Eight spin-polarized electrons on Haldane's sphere at 2l = 15 with gate-screened repulsion in the n = 1 level

N = 8 spin-polarized electrons share the 16 orbitals of one Landau level on a sphere, a finite shell with l = 15/2. That is one flux quantum above the value 2l = 2 N − 2 of the composite-fermion liquid ν = 1/2 state. With n_m the number of pairs of angular momentum 2l − m (m odd), and Haldane's pseudopotentials V_m as coefficients,
H = 0.2859 n₁ + 0.2003 n₃ + 0.1171 n₅ + 0.0851 n₇ + 0.0689 n₉ + 0.06 n₁₁ + 0.0553 n₁₃ + 0.0534 n₁₅.
These are the rounded values for 1/r − 1/√(r² + 16) (in units of e²/εℓ) in the n = 1 Landau level, with r the chord in magnetic lengths ℓ and radius √(13/2). There is no neutralizing background. Bound the ground-state energy E.

Bounds are rounded outwards (lower ones down, upper ones up), and the certificate's constant down. Gaps come from the printed numbers.

The 8 numbers n_m ≥ 0 sum to 28. Spread evenly over the pair states they give 4.426, the mean energy of all 12,870 states. The occupations 1100000011111100 of the L_z orbitals give E ≤ 4.081. An unrestricted determinant (0.3 s) gives E ≤ 4.059. The best vector in 526 occupation states (30 ms) gives E ≤ 3.970. Gaps to the best upper bound are given as shares of the 0.456 gained below that mean.

Minimizing ⟨H⟩ over mean n_m, under conditions that every state obeys, bounds E from below. The rank-k density multipole has the square G_k = 8 + 2 Σ R_k(m) n_m ≥ 0, where the 6j symbol in R_k(m) = 16(−1)^m{15/2 15/2 15−m; 15/2 15/2 k} makes it a polynomial in x = (15 − m)(16 − m)/127.5 − 1: R₁ = x, R₂ = (255 x² + 2 x − 85)/168.
With G₁ alone, the minimum 3.261 has n₅ = 522/19 and n₇ = 10/19, where R₁ ≈ −0.137, −0.435 and G₁ = 0. Dually, with rounded multipliers, every V_m ≥ 0.1318 + 0.1074 R₁, and Σ R_k n_m ≥ −4, so E ≥ 28·0.1318 − 4·0.1074 ≥ 3.260.
With G₁ and G₂ alone, the minimum 3.784 has n₁ ≈ 4.66, n₅ ≈ 18.92 and n₁₅ ≈ 4.42, where R₂ ≈ 0.137, −0.479, 1.000 and G₁ = G₂ = 0. Dually, again with rounded multipliers, every V_m ≥ 0.1676 + 0.1708 R₁ + 0.0566 R₂, so E ≥ 28·0.1676 − 4·0.2274 ≥ 3.783.
With G₁, …, G₅ alone, the minimum 3.808 has n₁ ≈ 5.13, n₅ ≈ 17.04, n₁₁ ≈ 5.23 and n₁₃ ≈ 0.598, where R₅ ≈ −0.443, −0.195, 0.348, −0.373 and G₁ = G₂ = G₅ = 0.
With G₁, …, G₆ alone, the minimum 3.837 has n₁ ≈ 5.90, n₅ ≈ 12.47, n₇ ≈ 2.15, n₉ = 7.02 and n₁₅ = 0.46, where R₆ ≈ −0.309, −0.288, 0.317, 0.038, 1.000 and G₁ = G₂ = G₅ = G₆ = 0.
Each row gives the bound, and the multipole that its minimum violates most, both from unrounded n_m.
conditions | E ≥ | gap | worst multipole | time
G_k, k ≤ 1 | 3.261 | 155% | G₂ = −19 | <1 ms
G_k, k ≤ 2 | 3.784 | 41% | G₁₁ = −13 | <1 ms
G_k, k ≤ 3 | 3.784 | 41% | G₁₁ = −13 | <1 ms
G_k, k ≤ 4 | 3.784 | 41% | G₁₁ = −13 | <1 ms
G_k, k ≤ 5 | 3.808 | 36% | G₆ = −9.4 | <1 ms
G_k, k ≤ 6 | 3.837 | 29% | G₁₀ = −2.1 | <1 ms
G_k, k ≤ 8 | 3.837 | 29% | G₁₀ = −2.1 | 1 ms
G_k, k ≤ 10 | 3.841 | 28% | all ≥ 0 | 2 ms
Onsager's choice, subtracting the potential's own multipole expansion, gives 3.040 (gap 204%).

A rounded certificate for the full linear program subtracts
0.087 G₁ + 0.0279 G₂ + 0.0061 G₅ + 0.0037 G₆ + 0.0016 G₁₀
from H, leaving the constant −1.01040 and pair energies ≥ 0.17319. So E ≥ 28·0.17319 − 1.01040 ≥ 3.838. The best trial state's excess of 0.132 over that sits, by unrounded values, in G₂ (29%), n₃ (27%), G₅ (17%), G₆ (17%), G₁₀ (5%) and n₁₃ (4%), with the other 1% in smaller terms. The unrounded certificate, which isn't printed, proves the stronger 3.841.

For cubic O, O†O + OO† has no three-body part, so it constrains the n_m too. Its positivity for O = a†a†a† (T1: 18 blocks up to 3×3, 30 ms) gives 3.911 (gap 13%). Adding O = a†a†a (T2: 22 blocks up to 8×8, 40 ms) gives 3.927 (gap 9.4%). In all, 3.927 ≤ E ≤ 3.970, with the lower bound from the run with T2, whose own certificate isn't printed.

The mean n_m at each optimum, and the structure factor from all the unrounded n_m (uncertified):
m | x | spread evenly | linear program | + T1, T2 | best trial
1 | 0.65 | 6.77 | 6.02 | 5.23 | 4.59
3 | 0.22 | 5.83 | 0 | 3.10 | 5.06
5 | −0.14 | 4.90 | 11.47 | 8.21 | 6.65
7 | −0.44 | 3.97 | 3.80 | 5.26 | 5.77
9 | −0.67 | 3.03 | 5.83 | 3.71 | 2.79
11 | −0.84 | 2.10 | 0.80 | 1.82 | 1.76
13 | −0.95 | 1.17 | 0 | 0.58 | 1.12
15 | −1.00 | 0.23 | 0.09 | 0.08 | 0.25
G_k/8 for k = 1, …, 12, linear program: 0, 0, 1.87, 0.47, 0, 0, 0.84, 1.90, 0.86, 0, 0.32, 0.44.
+ T1, T2: 0.00, 0.13, 1.38, 0.65, 0.32, 0.40, 0.85, 1.02, 0.73, 0.43, 0.32, 0.33.
Best trial: 0.00, 0.17, 1.04, 0.87, 0.45, 0.73, 0.74, 0.63, 0.63, 0.56, 0.37, 0.29.

Adding ⟨H⟩ ≤ 3.97 and extremizing each quantity proves that every ground state has 4.19 ≤ ⟨n₁⟩ ≤ 5.90, 2.45 ≤ ⟨n₃⟩ ≤ 5.91, 6.15 ≤ ⟨G₃⟩ ≤ 11.75 and G₁ ≤ 0.500. As L(L + 1) = 63.75 G₁, its angular momentum is L ≤ 5, out of a possible 32.